The transverse-field Ising model on an 11-site fragment of the face-centred cubic lattice, at Γ = 1.5

With Pauli matrices on 11 sites, H = C − Γ Σ Xᵢ and C = Σ J ZᵢZⱼ over 22 bonds:
J = −1 on 1–3, 1–4, 1–5, 1–6, 2–3, 2–8, 2–9, 3–4, 3–5, 3–8, 3–9, 4–6, 4–9, 5–6, 5–10, 6–7, 6–10, 6–11, 7–10, 7–11, 8–9, 10–11
Bound the lowest energy E₀.

Bounds are rounded outwards (lower ones down, upper ones up), and the values g(b) are rounded down before they are summed. Errors come from the printed bounds.

C is least, −22, in 2 configurations, such as all up. So −22 − 11×1.5 = −38.5 ≤ E₀ ≤ −22. Give each site half of its bonds' energy, of size at most ½Σ|J|. Xᵢ anticommutes with that, so E₀ ≥ −4×√(1.5² + 1.5²) − 5×√(1.5² + 2²) − 2×√(1.5² + 3²) ≥ −27.694.

No off-diagonal element is positive, so E₀ ≥ min Hψ/ψ over configurations, for any ψ > 0 (Barta). Take ψ = r^(C/2) with r = 0.738. If flipping site i raises C by 2bᵢ, then Hψ/ψ = Σ g(bᵢ) with g(b) = −b/2 − 1.5×0.738ᵇ, which is at least −3.243 at b = 6, −2.445 at 4, −2.103 at 3, −1.817 at 2, −1.607 at 1, −1.5 at 0, −1.533 at −1, −1.755 at −2, −2.232 at −3, −3.057 at −4, −6.285 at −6. The worst configuration at each value of C:
C | configurations | down spins of the worst | Hψ/ψ
−22 | 2 | {} | 2g(6) + 5g(4) + 4g(3) ≥ −27.123
−16 | 8 | {2} | g(6) + 5g(4) + 2g(3) + g(2) + g(1) + g(−3) ≥ −25.33
−14 | 26 | {9} | g(6) + 4g(4) + 2g(3) + g(2) + 2g(1) + g(−4) ≥ −25.317
−12 | 8 | {2,9} | g(6) + 3g(4) + 2g(3) + 2g(2) + 2g(−1) + g(−2) ≥ −23.239
−10 | 36 | {3} | g(6) + g(4) + 2g(3) + 4g(2) + 2g(1) + g(−6) ≥ −26.661
−8 | 96 | {2,4} | 3g(4) + 2g(3) + 2g(2) + g(1) + g(0) + g(−3) + g(−4) ≥ −23.571
−6 | 138 | {1,9} | 2g(4) + 2g(3) + 2g(2) + 2g(1) + g(0) + 2g(−4) ≥ −23.558
−4 | 176 | {2,6} | g(4) + 5g(2) + 3g(1) + g(−3) + g(−6) ≥ −24.868
−2 | 216 | {6,9} | g(4) + 3g(2) + 4g(1) + g(0) + g(−4) + g(−6) ≥ −25.166
0 | 360 | {2,6,9} | 4g(2) + 2g(1) + g(0) + 2g(−1) + g(−2) + g(−6) ≥ −23.088
2 | 406 | {3,6} | 2g(2) + 4g(1) + 3g(0) + 2g(−6) ≥ −27.132
4 | 328 | {2,3,6} | g(2) + 2g(1) + 4g(0) + 2g(−1) + g(−4) + g(−6) ≥ −23.439
6 | 196 | {3,6,9} | g(2) + 2g(1) + 2g(0) + 2g(−1) + 2g(−2) + g(−4) + g(−6) ≥ −23.949
8 | 48 | {2,4,5,7,8} | g(1) + 3g(0) + 2g(−1) + 2g(−2) + g(−3) + 2g(−4) ≥ −21.029
10 | 4 | {3,6,9,10} | g(0) + 4g(−1) + 4g(−2) + 2g(−4) ≥ −20.766
So Barta's bound is E₀ ≥ −27.132.

The eigenvector certifies −25.30319 ≤ E₀ ≤ −25.30318. It has mean X ≈ 0.40, and weight ≈ 0.62 on the 2 minima of C. Optimized Barta and Rayleigh bounds, with sizes counted after symmetry, and errors from that upper end relative to the 3.30318 that it gains below −22:
  log ψ ∝ C (1 parameter): −27.123 (55%) and −24.659 (20%)
  a weight per bond (9 parameters): −26.070 (23%) and −24.812 (15%)
  + ZᵢZⱼ at distance 2 (17 parameters): −25.725 (13%) and −25.132 (5.2%)
  + all ZᵢZⱼ (21 parameters): −25.658 (11%) and −25.187 (3.5%)
  + any function of each bᵢ (32 parameters, 0.1 s): −25.370 (2.0%) and −25.282 (0.64%)
Minimizing ⟨H⟩ subject only to ⟨O†O⟩ ≥ 0 needs no enumeration. It gives −25.729 (13%; 68 moments) with O spanned by 1 and single Paulis, −25.729 (13%; 184 moments) with bond ZZ too and −25.328 (0.75%; 1294 moments, 1 s) with all bond strings.

The two simple lower bounds at other fields, each retuned:
Γ | anticommutation ≥ | r | Barta ≥ | E₀ ≤
0.25 | −22.19 | 0.53 | −22.26 | −22.09
1 | −24.72 | 0.682 | −24.56 | −23.46
3 | −39.93 | 0.8383 | −38.57 | −35.92
10 | −112.32 | 0.949 | −111.36 | −110.61